Bottom of the lowest band, from local energies, in an orthorhombic lattice with space group Pnc2

A particle in the infinite continuum has H = −∇² + V, where

V = 0.6 C₁ + 0.8 C₂ + 0.8 C₃ − 0.8 C₄
C₁ = cos x
C₂ = sin x sin y
C₃ = cos y cos z
C₄ = cos x cos y sin z

The coordinates are the phases bᵢ·r of the cell's reciprocal basis, so ∇² = ∂x² + 1.5∂y² + 2∂z², with energies in units of ħ²b₁²/2m. Reciprocal vectors G = (h, j, l) have integer entries, and |G|² = h² + 1.5j² + 2l². Bound the least energy E₀, which is measured from V's mean.

Bounds are rounded outwards (lower ones down, upper ones up). Percentages come from the printed numbers.

Term by term V ≥ −(0.6×1 + 0.8×1 + 0.8×1 + 0.8×1) = −3, and subdividing the cell proves V ≥ v = −1.74. To improve on E₀ ≥ −1.74, write H = (∇ + ∇S)†·(∇ + ∇S) + ε, with S real and periodic. Here ε = V + ∇²S − |∇S|² is the local energy of exp(−S). The first term is nonnegative and annihilates exp(−S), so min ε ≤ E₀ ≤ max ε (Barta).

Build S from C₁, C₂, C₃ and C₄. Each symmetrized wave C below has −∇²C = tC, so its coefficient in ∇Cᵢ·∇Cⱼ is that in CᵢCⱼ times (tᵢ + tⱼ − t)/2.

wave | t | size at most
C₁ | 1 | 1
C₂ | 2.5 | 1
C₃ | 3.5 | 1
C₄ | 4.5 | 1
C₅ = cos y sin z | 3.5 | 1
C₆ = cos 2x | 4 | 1
C₇ = cos x cos y cos z | 4.5 | 1
C₈ = sin 2x sin y | 5.5 | 1
C₉ = cos 2y | 6 | 1
C₁₀ = cos 2x cos y sin z | 7.5 | 1
C₁₁ = cos 2z | 8 | 1
C₁₂ = sin x sin 2y cos z | 9 | 1
C₁₃ = cos x sin 2z | 9 | 1
C₁₄ = cos 2x cos 2y | 10 | 1
C₁₅ = sin 2x sin 2y sin z | 12 | 1
C₁₆ = cos 2x cos 2z | 12 | 1
C₁₇ = cos 2y cos 2z | 14 | 1
C₁₈ = cos x cos 2y sin 2z | 15 | 1
C₁₉ = cos 2x cos 2y cos 2z | 18 | 1

C₁² = 1/2 + (1/2) C₆, so |∇C₁|² = 1/2 − (1/2) C₆
C₁C₂ = (1/2) C₈, so ∇C₁·∇C₂ = −(1/2) C₈
C₁C₃ = C₇, so ∇C₁·∇C₃ = 0
C₁C₄ = (1/2) C₅ + (1/2) C₁₀, so ∇C₁·∇C₄ = (1/2) C₅ − (1/2) C₁₀
C₂² = 1/4 − (1/4) C₆ − (1/4) C₉ + (1/4) C₁₄, so |∇C₂|² = 5/8 − (1/8) C₆ + (1/8) C₉ − (5/8) C₁₄
C₂C₃ = (1/2) C₁₂, so ∇C₂·∇C₃ = −(3/4) C₁₂
C₂C₄ = (1/4) C₁₅, so ∇C₂·∇C₄ = −(5/8) C₁₅
C₃² = 1/4 + (1/4) C₉ + (1/4) C₁₁ + (1/4) C₁₇, so |∇C₃|² = 7/8 + (1/8) C₉ − (1/8) C₁₁ − (7/8) C₁₇
C₃C₄ = (1/4) C₁₃ + (1/4) C₁₈, so ∇C₃·∇C₄ = −(1/8) C₁₃ − (7/8) C₁₈
C₄² = 1/8 + (1/8) C₆ + (1/8) C₉ − (1/8) C₁₁ + (1/8) C₁₄ − (1/8) C₁₆ − (1/8) C₁₇ − (1/8) C₁₉, so |∇C₄|² = 9/16 + (5/16) C₆ + (3/16) C₉ − (1/16) C₁₁ − (1/16) C₁₄ + (3/16) C₁₆ + (5/16) C₁₇ + (9/16) C₁₉

For S = s₁C₁ + s₂C₂ + s₃C₃ + s₄C₄, ε has mean −0.5 s₁² − 0.625 s₂² − 0.875 s₃² − 0.5625 s₄², and its terms include C₁ times 0.6 − s₁, C₂ times 0.8 − 2.5 s₂, C₃ times 0.8 − 3.5 s₃ and C₄ times −0.8 − 4.5 s₄.

The coefficients 0.6, 0.32, 8/35 and −8/45 would make ∇²S cancel V. Tuned for a term-by-term estimate, S = 0.16 C₁ + 0.32 C₂ + 0.23 C₃ − 0.18 C₄ gives
ε = −0.1413125 + 0.44 C₁ − 0.005 C₃ + 0.01 C₄ + 0.0288 C₅ + 0.015475 C₆ + 0.0512 C₈ − 0.0254875 C₉ − 0.0288 C₁₀ + 0.0086375 C₁₁ + 0.1104 C₁₂ − 0.01035 C₁₃ + 0.066025 C₁₄ − 0.072 C₁₅ − 0.006075 C₁₆ + 0.0361625 C₁₇ − 0.07245 C₁₈ − 0.018225 C₁₉.
The waves add up to at most 1.0051 in size, so E₀ ≥ −1.147.

Tuned for the true minimum, S = 0.31 C₁ + 0.23 C₂ + 0.2 C₃ − 0.17 C₄ gives
ε = −0.13236875 + 0.29 C₁ + 0.225 C₂ + 0.1 C₃ − 0.035 C₄ + 0.0527 C₅ + 0.04563125 C₆ + 0.0713 C₈ − 0.01703125 C₉ − 0.0527 C₁₀ + 0.00680625 C₁₁ + 0.069 C₁₂ − 0.0085 C₁₃ + 0.03486875 C₁₄ − 0.048875 C₁₅ − 0.00541875 C₁₆ + 0.02596875 C₁₇ − 0.0595 C₁₈ − 0.01625625 C₁₉.
At (π, 0, π), ε ≈ −0.448, and subdivision proves −0.482 ≤ ε ≤ 0.40 everywhere.

Since min ε is concave in S, it can be maximized numerically, and then proved by subdivision. The listed waves join S in order of their terms' sizes in the last ε above. The shortfall is measured from the upper end of −0.2763 ≤ E₀ ≤ −0.2762, which Ritz's method and a Schur complement give in 486 fully symmetric functions (the ground state is positive, so it has that symmetry).

waves in S | rounded coefficients of C₁, C₂, C₃, C₄ | E₀ ≥ | relative shortfall | time
C₁, C₂, C₃ and C₄ | 0.31, 0.23, 0.20, −0.17 | −0.480 | 74% | 0.2 s
+ C₈, C₁₂ | 0.30, 0.21, 0.21, −0.17 | −0.477 | 73% (little gain) | 0.3 s
+ C₅, C₁₀, C₁₈ | 0.36, 0.23, 0.21, −0.17 | −0.420 | 52% | 0.4 s
+ C₆, C₉, C₁₄, C₁₅, C₁₇ | 0.48, 0.29, 0.22, −0.17 | −0.325 | 18% | 2.1 s
+ C₇, C₁₁, C₁₃, C₁₆, C₁₉ | 0.48, 0.29, 0.22, −0.17 | −0.313 | 13% | 3.8 s
+ 19 more from the previous row's ε | 0.52, 0.30, 0.22, −0.17 | −0.294 | 6.4% | 1.4 s

The dual of the first row minimizes the energy over densities subject only to the uncertainty relation ⟨−∇²⟩ ≥ (1/4) ⟨C₁⟩²/⟨1/2 − (1/2) C₆⟩ and those for other mixtures of C₁, C₂, C₃ and C₄. These means are uncertified:

mean of | relaxed density | ground state
C₁ | −0.57 | −0.46
C₂ | −0.13 | −0.13
C₃ | −0.21 | −0.11
C₄ | 0.16 | 0.05
−∇² | 0.26 | 0.23

Second-order perturbation theory gives −0.6²×(1/2)/1 − 0.8²×(1/4)/2.5 − 0.8²×(1/4)/3.5 − 0.8²×(1/8)/4.5 ≈ −0.3075, which is provably too low, by about 11% of |E₀|.